Cluster expansion of a lattice gas on the two-leg ladder: how to share the energy among clusters

The infinite two-leg ladder consists of the integer points (x, y) with y = 0 or 1, with metric R² = x² + y². Each site has an occupation n = 0 or 1, and H = Σ V nᵢnⱼ + Σ W nᵢnⱼnₖ − Σ μ nᵢ, counting each pair once, with couplings labelled by symmetry class. W₁ acts on every image of the right triangle (0,0), (1,0), (0,1) (2 per site). W₂ acts on every image of the straight row (0,0), (1,0), (2,0) (1 per site).

class | R² | example | pairs per site
1 | 1 | (0,0) to (1,0) | 1
1′ | 1 | (0,0) to (0,1) | 1/2

Bound the ground-state energy per site, E₀, for (V₁, V₁′, W₁, W₂, μ) = (3, 1, 1, −1, 10), (6, −1, 2, −1, 13) and (4, 1, 1, −1, 9).

With spatial averages θ = ⟨n⟩, P = ⟨nᵢnⱼ⟩ and T = ⟨nᵢnⱼnₖ⟩, the energy per site is E = V₁P₁ + (1/2)V₁′P₁′ + 2W₁T₁ + W₂T₂ − μθ. If a cluster's energy ε averages to E over its symmetry images, then E₀ ≥ min ε. Equal shares divide each coefficient by the number of such terms in the cluster. Optimized shares, from a linear program, move weight between terms that are congruent under the lattice's symmetries. Consistent marginals also allow differences of congruent products that are not in H, which average to zero too. Every bound is checked exactly on all states. The clusters need not be nested, and a site's letter also stands for its value.

sites | cluster | terms in θ, P₁, P₁′, T₁, T₂ | states up to symmetry
4 | a (−1,0), b (0,0), c (1,0), d (0,1) | 4, 2, 1, 2, 1 | 12
6 | a (0,0), b (1,0), c (2,0), d (0,1), e (1,1), f (2,1) | 6, 4, 3, 8, 2 | 24
8 | a (−1,0), b (0,0), c (1,0), d (2,0), e (−1,1), f (0,1), g (1,1), k (2,1) | 8, 6, 4, 12, 4 | 76
10 | a (−1,0), b (0,0), c (1,0), d (2,0), e (3,0), f (−1,1), g (0,1), k (1,1), l (2,1), m (3,1) | 10, 8, 5, 16, 6 | 288
12 | a (−2,0), b (−1,0), c (0,0), d (1,0), e (2,0), f (3,0), g (−2,1), k (−1,1), l (0,1), m (1,1), o (2,1), p (3,1) | 12, 10, 6, 20, 8 | 1072

The 6-site cluster can be checked by hand. The table below lists its states up to symmetry, with their sums of the terms in θ, P₁, P₁′, T₁, T₂, and their energies.
For (3, 1, 1, −1, 10), equal shares for (θ, P₁, P₁′, T₁, T₂) are (−5/3, 3/4, 1/6, 1/4, −1/2), which gives ε₁ ≥ −13/2. Adding (3/8)(ad + cf) − (3/4)be, which averages to 0, gives ε₁′ ≥ −23/4.
For (6, −1, 2, −1, 13), equal shares are (−13/6, 3/2, −1/6, 1/2, −1/2), which gives ε₂ ≥ −9. Adding (5/12)(a + c + d + f) − (5/6)(b + e) + (7/24)(ad + cf) − (7/12)be, which averages to 0, gives ε₂′ ≥ −27/4.
For (4, 1, 1, −1, 9), equal shares are (−3/2, 1, 1/6, 1/4, −1/2), which gives ε₃ ≥ −17/3. Adding (1/4)(a + c + d + f) − (1/2)(b + e) + (1/12)(ad + cf) − (1/6)be, which averages to 0, gives ε₃′ ≥ −9/2.

abcdef | sums of its terms | 12ε₁ | 24ε₁′ | 6ε₂ | 8ε₂′ | 12ε₃ | 4ε₃′
000000 | 0, 0, 0, 0, 0 | 0 | 0 | 0 | 0 | 0 | 0
000001 | 1, 0, 0, 0, 0 | −20 | −40 | −13 | −14 | −18 | −5
000010 | 1, 0, 0, 0, 0 | −20 | −40 | −13 | −24 | −18 | −8
000011 | 2, 1, 0, 0, 0 | −31 | −62 | −17 | −26 | −24 | −9
000101 | 2, 0, 0, 0, 0 | −40 | −80 | −26 | −28 | −36 | −10
000111 | 3, 2, 0, 0, 1 | −48 | −96 | −24 | −32 | −36 | −12
001001 | 2, 0, 1, 0, 0 | −38 | −67 | −27 | −27 | −34 | −9
001010 | 2, 0, 0, 0, 0 | −40 | −80 | −26 | −38 | −36 | −13
001011 | 3, 1, 1, 1, 0 | −46 | −83 | −28 | −35 | −37 | −12
001100 | 2, 0, 0, 0, 0 | −40 | −80 | −26 | −28 | −36 | −10
001101 | 3, 0, 1, 0, 0 | −58 | −107 | −40 | −41 | −52 | −14
001110 | 3, 1, 0, 0, 0 | −51 | −102 | −30 | −40 | −42 | −14
001111 | 4, 2, 1, 1, 1 | −63 | −117 | −35 | −41 | −49 | −15
010010 | 2, 0, 1, 0, 0 | −38 | −94 | −27 | −54 | −34 | −16
010011 | 3, 1, 1, 1, 0 | −46 | −110 | −28 | −52 | −37 | −16
010101 | 3, 0, 0, 0, 0 | −60 | −120 | −39 | −52 | −54 | −18
010111 | 4, 2, 1, 2, 1 | −60 | −138 | −32 | −54 | −46 | −18
011011 | 4, 2, 2, 4, 0 | −46 | −101 | −24 | −41 | −32 | −13
011101 | 4, 1, 1, 1, 0 | −66 | −123 | −41 | −49 | −55 | −17
011110 | 4, 2, 1, 2, 0 | −54 | −126 | −29 | −50 | −40 | −16
011111 | 5, 3, 2, 5, 1 | −60 | −129 | −28 | −43 | −41 | −15
101101 | 4, 0, 2, 0, 0 | −76 | −134 | −54 | −54 | −68 | −18
101111 | 5, 2, 2, 2, 1 | −78 | −138 | −46 | −50 | −62 | −18
111111 | 6, 4, 3, 8, 2 | −66 | −132 | −27 | −36 | −42 | −14

For (3, 1, 1, −1, 10), take vacancies only at (0,0), with period (2,0) (4-site cell). Its moments (θ, P₁, P₁′, T₁, T₂) are (3/4, 1/2, 1/2, 1/4, 1/2), so E₀ ≤ −23/4. The table gives a lowest state of each cluster under equal shares, and its lower bounds. Gaps, in brackets, are relative to the ordering energy (a uniformly random configuration’s energy minus this one’s), −4 + 23/4 = 7/4. Consistent marginals gain nothing over optimized shares on these clusters.

sites | lowest state | equal | optimized
4 | 1011 | −15/2 (100%) | −35/6 (4.8%)
6 | 101111 | −13/2 (43%) | −23/4
8 | 10011111 | −71/12 (9.5%) | −23/4
10 | 1010111111 | −31/5 (26%) | −23/4
12 | 101011111101 | −59/10 (8.6%) | −23/4

So E₀ = −23/4. On 4 sites equal shares pick 1011, which, averaged over the cluster's symmetries, gives ⟨b⟩ = 0 but ⟨d⟩ = 1, although these are congruent.

For (6, −1, 2, −1, 13), take particles only where x ≡ 0 mod 2 (4-site cell). Its moments are (1/2, 0, 1/2, 0, 0), so E₀ ≤ −27/4. Gaps, in brackets, are relative to the ordering energy, −19/4 + 27/4 = 2. Consistent marginals gain nothing over optimized shares on these clusters.

sites | lowest state | equal | optimized
4 | 1011 | −39/4 (150%) | −43/6 (21%)
6 | 101101 | −9 (113%) | −27/4
8 | 10111101 | −22/3 (29%) | −27/4
10 | 1010110101 | −81/10 (68%) | −27/4
12 | 101011101101 | −439/60 (28%) | −27/4

So E₀ = −27/4.

For (4, 1, 1, −1, 9), take the structure found for (3, 1, 1, −1, 10). Its moments are (3/4, 1/2, 1/2, 1/4, 1/2), so E₀ ≤ −9/2. Gaps, in brackets, are relative to the ordering energy, −13/4 + 9/2 = 5/4. Consistent marginals gain nothing over optimized shares on these clusters.

sites | lowest state | equal | optimized
4 | 1011 | −27/4 (180%) | −29/6 (27%)
6 | 101101 | −17/3 (93%) | −9/2
8 | 10111101 | −29/6 (27%) | −9/2
10 | 1010110101 | −51/10 (48%) | −9/2
12 | 101011110101 | −29/6 (27%) | −9/2

So E₀ = −9/2.

The linear programs for the two largest clusters took 0.1 s on 10 sites and 0.7 s on 12 sites.